Density-matrix bounds for BeF⁺ as the orbital space grows

The bond length is set to 1.36 Å. H(M) is the Coulomb Hamiltonian of 8 electrons in the 4 highest filled orbitals of restricted Hartree–Fock/def2-SVP and the first M − 4 of their MP2 natural virtual orbitals, with 2 inner orbitals (2 a₁) kept full. This finite model is defined by its integrals in double precision, and its lower bounds say nothing about the continuum.

Orbitals (C2v labels; outer means beyond the valence shells):
1 (a₁): F 2sσ
2 (a₁): F 2pσ
3 (b₁), 4 (b₂): F 2pπ
5 (b₁), 6 (b₂): partly outer F pπ
7 (a₁): partly outer F pσ
8 (a₁): outer F sσ
9 (b₁), 10 (b₂): outer F dπ
11 (a₁): outer F dσ

E(M) is its lowest singlet eigenvalue, in millihartree (mEh) from the Hartree–Fock determinant Φ, at −113.6729 hartree. How tight are the lower bounds at M = 6, 7, 8 and 11, and does a bound for one space hold in the next?

Energy bounds are rounded outwards (lower ones down, upper ones up), and the tabulated MP2, CCSD and CCSD(T) energies towards E. The gaps and percentages that follow come from the printed numbers.

⟨H⟩ is linear in the one- and two-electron density matrices (the moments), so its minimum under conditions that every state obeys is a lower bound, here certified in interval arithmetic. The minimizing moments are called the optimum. With annihilators a, occupations n = a†a and their total N, ⟨B†B⟩ ≥ 0 for any linear combination B of monomials aa (D), a†a† (Q) or a†a (G). For aaa (T1) or a†aa (T2), the three-electron terms cancel in ⟨B†B + BB†⟩ ≥ 0. The moments are spin-invariant, and obey the sum rules ⟨X(N − 8)⟩ = ⟨XS_z⟩ = 0 for X = 1 or a†a.

The MP2 occupations of orbitals 5 to 11 are 0.024, 0.024, 0.023, 0.0092, 0.0033, 0.0033, 0.0032. Full CI gives the trial states Ψ, which are numerically exact.
M | determinants | totally symmetric singlet functions | distinct moments | E ≤
6 | C(6,4)² = 225 | 33 | 120 | −50.1008
7 | C(7,4)² = 1,225 | 142 | 209 | −99.780
8 | C(8,4)² = 4,900 | 492 | 352 | −134.734
11 | C(11,4)² = 108,900 | 8,412 | 1,111 | −169.359

Lower bounds, each with its gap over the correlation energy −E(M) and its seconds:
M | DQ | DQG | DQG+T1 | DQG+T1+T2
6 | −165.8 (231%, 0.02) | −50.691 (1.2%, 0.06) | −50.573 (0.94%, 0.09) | −50.2091 (0.22%, 0.3)
7 | −600 (501%, 0.05) | −101.759 (2.0%, 0.1) | −101.387 (1.6%, 0.2) | −100.010 (0.23%, 1)
8 | −1019 (656%, 0.09) | −141.79 (5.2%, 0.2) | −137.86 (2.3%, 0.4) | −135.081 (0.26%, 2.5)
11 | −1293 (663%, 0.7) | −191.3 (13%, 1.4) | −184.59 (9.0%, 3.2) | −169.855 (0.29%, 32)

At M = 6 (moments are uncertified), the DQG optimum violates T1, for example on orbitals 1 [F 2sσ], 2 [F 2pσ], 3 [F 2pπ] and 5 [partly outer F pπ]. Take B₁ = a₃↑a₁↓a₁↑, B₂ = a₃↑a₂↓a₂↑ and B₃ = a₅↓a₅↑a₃↑ (braces are anticommutators).
rounded mean of | Ψ | DQG
{B₁†, B₁} = n₁↑n₁↓n₃↑ + (1−n₁↑)(1−n₁↓)(1−n₃↑) = 1 − n₁↑ − n₁↓ − n₃↑ + n₁↑n₁↓ + n₁↑n₃↑ + n₁↓n₃↑ | 0.99087 | 0.99067
{B₂†, B₂} = n₂↑n₂↓n₃↑ + (1−n₂↑)(1−n₂↓)(1−n₃↑) | 0.99086 | 0.99056
{B₃†, B₃} = n₃↑n₅↑n₅↓ + (1−n₃↑)(1−n₅↑)(1−n₅↓) | 0.00025 | 0.00009
{B₁†, B₂} = [n₃↑ + (1−n₃↑)]a†₁↑a†₁↓a₂↓a₂↑ = a†₁↑a†₁↓a₂↓a₂↑ | 0.00014 | 0.00015
{B₁†, B₃} = [n₃↑ + (1−n₃↑)]a†₁↑a†₁↓a₅↓a₅↑ = a†₁↑a†₁↓a₅↓a₅↑ | −0.00822 | −0.00863
{B₂†, B₃} = [n₃↑ + (1−n₃↑)]a†₂↑a†₂↓a₅↓a₅↑ = a†₂↑a†₂↓a₅↓a₅↑ | −0.00843 | −0.00866
For B = B₁ + B₂ + 82B₃, the last column gives ⟨B†B + BB†⟩ = 0.99067 + 0.99056 + 6724×0.00009 + 2×0.00015 − 164×0.00863 − 164×0.00866 = −0.24887, against 0.93241 in Ψ. Alone, this 3×3 block gains next to nothing.

At M = 6, the DQG optimum violates T2, for example on orbitals 3, 4 [F 2pπ] and 5, 6 [partly outer F pπ]. Take B₁ = a†₆↓a₅↑a₄↑ and B₂ = a†₄↓a₄↑a₃↑.
rounded mean of | Ψ | DQG
{B₁†, B₁} = n₄↑n₅↑(1−n₆↓) + (1−n₄↑)(1−n₅↑)n₆↓ = n₆↓ + n₄↑n₅↑ − n₄↑n₆↓ − n₅↑n₆↓ | 0.00917 | 0.00944
{B₂†, B₂} = n₃↑n₄↑(1−n₄↓) + (1−n₃↑)(1−n₄↑)n₄↓ | 0.00335 | 0.00312
{B₁†, B₂} = −[n₄↑ + (1−n₄↑)]a†₄↓a†₅↑a₆↓a₃↑ = −a†₄↓a†₅↑a₆↓a₃↑ | −0.00549 | −0.00552
In the last column the cross term's size exceeds the Cauchy–Schwarz limit √(0.00944×0.00312) = 0.00543. For B = 3B₁ + 5B₂, ⟨B†B + BB†⟩ = 9×0.00944 + 25×0.00312 − 30×0.00552 = −0.00264, against 0.00158 in Ψ. Alone, this 2×2 block gives E ≥ −50.672, closing 3.2% of the gap.

At M = 7, the DQG optimum violates T1, for example on orbitals 2 [F 2pσ], 3 [F 2pπ] and 5 [partly outer F pπ]. Take B₁ = a₅↑a₂↓a₂↑ and B₂ = a₅↑a₃↓a₃↑.
rounded mean of | Ψ | DQG
{B₁†, B₁} = n₂↑n₂↓n₅↑ + (1−n₂↑)(1−n₂↓)(1−n₅↑) = 1 − n₂↑ − n₂↓ − n₅↑ + n₂↑n₂↓ + n₂↑n₅↑ + n₂↓n₅↑ | 0.01036 | 0.01038
{B₂†, B₂} = n₃↑n₃↓n₅↑ + (1−n₃↑)(1−n₃↓)(1−n₅↑) | 0.00034 | 0.00007
{B₁†, B₂} = [n₅↑ + (1−n₅↑)]a†₂↑a†₂↓a₃↓a₃↑ = a†₂↑a†₂↓a₃↓a₃↑ | 0.00111 | 0.00123
In the last column the cross term's size exceeds the Cauchy–Schwarz limit √(0.01038×0.00007) = 0.00085. For B = B₁ − 6B₂, ⟨B†B + BB†⟩ = 0.01038 + 36×0.00007 − 12×0.00123 = −0.00186, against 0.00928 in Ψ. Alone, this 2×2 block gains next to nothing.

At M = 7, the DQG optimum violates T2, for example on orbitals 3, 4 [F 2pπ] and 5, 6 [partly outer F pπ]. Take B₁ = a†₅↓a₆↓a₆↑, B₂ = a†₃↓a₆↑a₄↓ and B₃ = a†₃↑a₆↑a₄↑.
rounded mean of | Ψ | DQG
{B₁†, B₁} = (1−n₅↓)n₆↑n₆↓ + n₅↓(1−n₆↑)(1−n₆↓) = n₅↓ − n₅↓n₆↑ − n₅↓n₆↓ + n₆↑n₆↓ | 0.011045 | 0.011449
{B₂†, B₂} = (1−n₃↓)n₄↓n₆↑ + n₃↓(1−n₄↓)(1−n₆↑) | 0.007187 | 0.007617
{B₃†, B₃} = (1−n₃↑)n₄↑n₆↑ + n₃↑(1−n₄↑)(1−n₆↑) | 0.000502 | 0.000408
{B₁†, B₂} = −[n₆↑ + (1−n₆↑)]a†₃↓a†₆↓a₅↓a₄↓ = −a†₃↓a†₆↓a₅↓a₄↓ | −0.008482 | −0.009164
{B₁†, B₃} = −[n₆↑ + (1−n₆↑)]a†₃↑a†₆↓a₅↓a₄↑ = −a†₃↑a†₆↓a₅↓a₄↑ | −0.001342 | −0.001831
{B₂†, B₃} = −[n₆↑ + (1−n₆↑)]a†₃↑a†₄↓a₄↑a₃↓ = −a†₃↑a†₄↓a₄↑a₃↓ | 0.000884 | 0.001225
For B = 2B₁ + 2B₂ + 3B₃, the last column gives ⟨B†B + BB†⟩ = 4×0.011449 + 4×0.007617 + 9×0.000408 − 8×0.009164 − 12×0.001831 + 12×0.001225 = −0.000648, against 0.004094 in Ψ. Alone, this 3×3 block gains next to nothing.

The best bounds enclose the fall in E at each step. The last two columns name the first trial state that lies below the smaller space's lower bound.
step | at least | at most | undercuts DQG | undercuts DQ
6 → 7 | −50.2091 − (−99.780) = 49.5709 | −50.1008 − (−100.010) = 49.9092 | M = 7 | M = 11
7 → 8 | −100.010 − (−134.734) = 34.724 | −99.780 − (−135.081) = 35.301 | M = 8 | none here
8 → 11 | −135.081 − (−169.359) = 34.278 | −134.734 − (−169.855) = 35.121 | M = 11 | none here
So a bound does not carry over: the best one for M = 6, 7 or 8 is provably false in the next space.

Floating-point approximations, and the side of E(M) on which the bounds put them:
M | MP2 | CCSD | CCSD(T)
6 | −44.4 above | −49.67 above | −50.008 above
7 | −100.66 below | −98.67 above | −99.46 above
8 | −137.9 below | −133.21 above | −134.25 above
11 | −170.30 below | −167.57 above | −168.82 above
With all 17 virtual orbitals, MP2 gives −210.0.